Gap at charge neutrality of a Dirac cone in an oblique superlattice with plane group p2

In the infinite plane, H = σ·p + U + mσz with p = −i∇ and

U = −0.2 C₁
m = 0.2 − 0.2 C₂
C₁ = cos y
C₂ = cos(x − y)

The coordinates are the phases of the reciprocal basis vectors b₁ and b₂, the second anticlockwise of the first, and energies are in units of ħ|b₁| times the cone's velocity. Reciprocal vectors G = (h, j) have integer entries, and |G|² = h² + 0.5hj + 1.5j². Number the bands in order as …, −1, 1, …, continuing from the bare cones. Bound Δ = min E₁(k) − max E₋₁(k). Γ is the point k = 0.

Bounds, including those on ‖W‖ and |k| below, are rounded outwards (lower ones down, upper ones up). Percentages and bounds on Δ come from the printed numbers.

Term-by-term estimates bound the two entries of W = U + mσz: −0.2 ≤ 0.2 − 0.2 C₁ − 0.2 C₂ ≤ 0.6 and −0.6 ≤ −0.2 − 0.2 C₁ + 0.2 C₂ ≤ 0.2. So ‖W‖ ≤ 0.6.

H has no lowest level, so a truncated matrix A gives no bound by itself. In the window |E| < 0.73, and for |k| ≤ 0.723, an omitted wave keeps a margin d = |G| − 0.723 − 0.6 − 0.73. If every d is positive, the omitted block of H − E has an inverse between ±1/d, even while W is being switched on. So by the Schur complement, with N states kept, bands −1 and 1 lie between levels N/2 and N/2 + 1 of A − R and the same levels of A + R, where R = Σ W|p⟩⟨p|W/d over the omitted states. A bound counts only if it falls inside the window. Where a coarse search puts the edges:

states | least d | E₋₁ at (0, 0), in A | certified | E₁ at (0, 0), in A | certified
18 | (√4 − 0.723) − 1.33 ≈ −0.05 | −0.1908 | no bound | 0.1908 | no bound
46 | (√9 − 0.723) − 1.33 ≈ 0.95 | −0.19084 | [−0.19084, −0.19083] | 0.19084 | [0.19083, 0.19084]

The lattice's symmetries, with the spin turned to match, leave 1/2 of the zone, a polygon with corners (3/23, −12/23), (−3/23, 12/23), (14/23, −10/23), (9/23, 10/23) and (9/23, −13/23).

k | bare cones | E₋₁ | E₁
(0, 0) | 0, 0 | [−0.191, −0.190] | [0.190, 0.191]
(1/2, 0) | −0.50, 0.50 | [−0.509, −0.508] | [0.508, 0.509]
(0, 1/2) | −0.61, 0.61 | [−0.602, −0.601] | [0.601, 0.602]
(1/2, −1/2) | −0.71, 0.71 | [−0.618, −0.617] | [0.617, 0.618]
(3/23, −12/23) | −0.63, 0.63 | [−0.607, −0.606] | [0.606, 0.607]
(14/23, −10/23) | −0.72, 0.72 | [−0.630, −0.628] | [0.628, 0.630]

A is affine in k. On a triangle, the top Ritz value of A + R in the centre's states up to band −1 is convex, and so greatest at a corner. Six triangles give E₋₁ ≤ −0.129:

corners | top Ritz value there
(−3/46, 6/23), (−3/23, 12/23), (9/46, 5/23) | −0.352, −0.590, −0.356
(0, 0), (−3/46, 6/23), (9/46, 5/23) | −0.129, −0.335, −0.375
(3/23, −12/23), (0, 0), (9/23, 10/23) | −0.208, −0.144, −0.382
(3/23, −12/23), (14/23, −10/23), (9/23, −13/23) | −0.564, −0.579, −0.627
(3/23, −12/23), (14/23, −10/23), (9/23, 10/23) | −0.352, −0.593, −0.208
(9/46, 5/23), (−3/23, 12/23), (9/23, 10/23) | −0.387, −0.548, −0.592

For E₁, add to A − R a large multiple of the projector on the centre's states up to band −1. By its rank, the least eigenvalue is still at most the level that bounds E₁. That is concave, and so least at a corner. Six triangles give E₁ ≥ 0.129:

corners | least eigenvalue there
(−3/46, 6/23), (−3/23, 12/23), (9/46, 5/23) | 0.352, 0.589, 0.355
(0, 0), (−3/46, 6/23), (9/46, 5/23) | 0.129, 0.335, 0.375
(3/23, −12/23), (0, 0), (9/23, 10/23) | 0.202, 0.143, 0.376
(3/23, −12/23), (14/23, −10/23), (9/23, −13/23) | 0.564, 0.578, 0.627
(3/23, −12/23), (14/23, −10/23), (9/23, 10/23) | 0.348, 0.592, 0.201
(9/46, 5/23), (−3/23, 12/23), (9/23, 10/23) | 0.387, 0.547, 0.591

Conversely, E₋₁ ≥ −0.1908359 at Γ and E₁ ≤ 0.1908359 there too, so Δ ≤ 0.3816718. The slack is the distance to that, as a share of its size. Now bisect the worst cell repeatedly, each half keeping its parent's bound if that is better.

triangles | max E₋₁ ≤ | min E₁ ≥ | Δ ≥ | slack | time
6 + 6 | −0.129 | 0.129 | 0.258 | 32% | 0.1 s
24 + 24 | −0.182 | 0.181 | 0.363 | 4.9% | 0.7 s
100 + 100 | −0.1908346 | 0.1908346 | 0.3816692 | 0.00068% | 2.8 s

So 0.3816692 ≤ Δ ≤ 0.3816718. Discarding the cells whose bounds rule them out puts the maximum within 0.0015 of Γ and the minimum within 0.0015 of Γ, up to symmetry.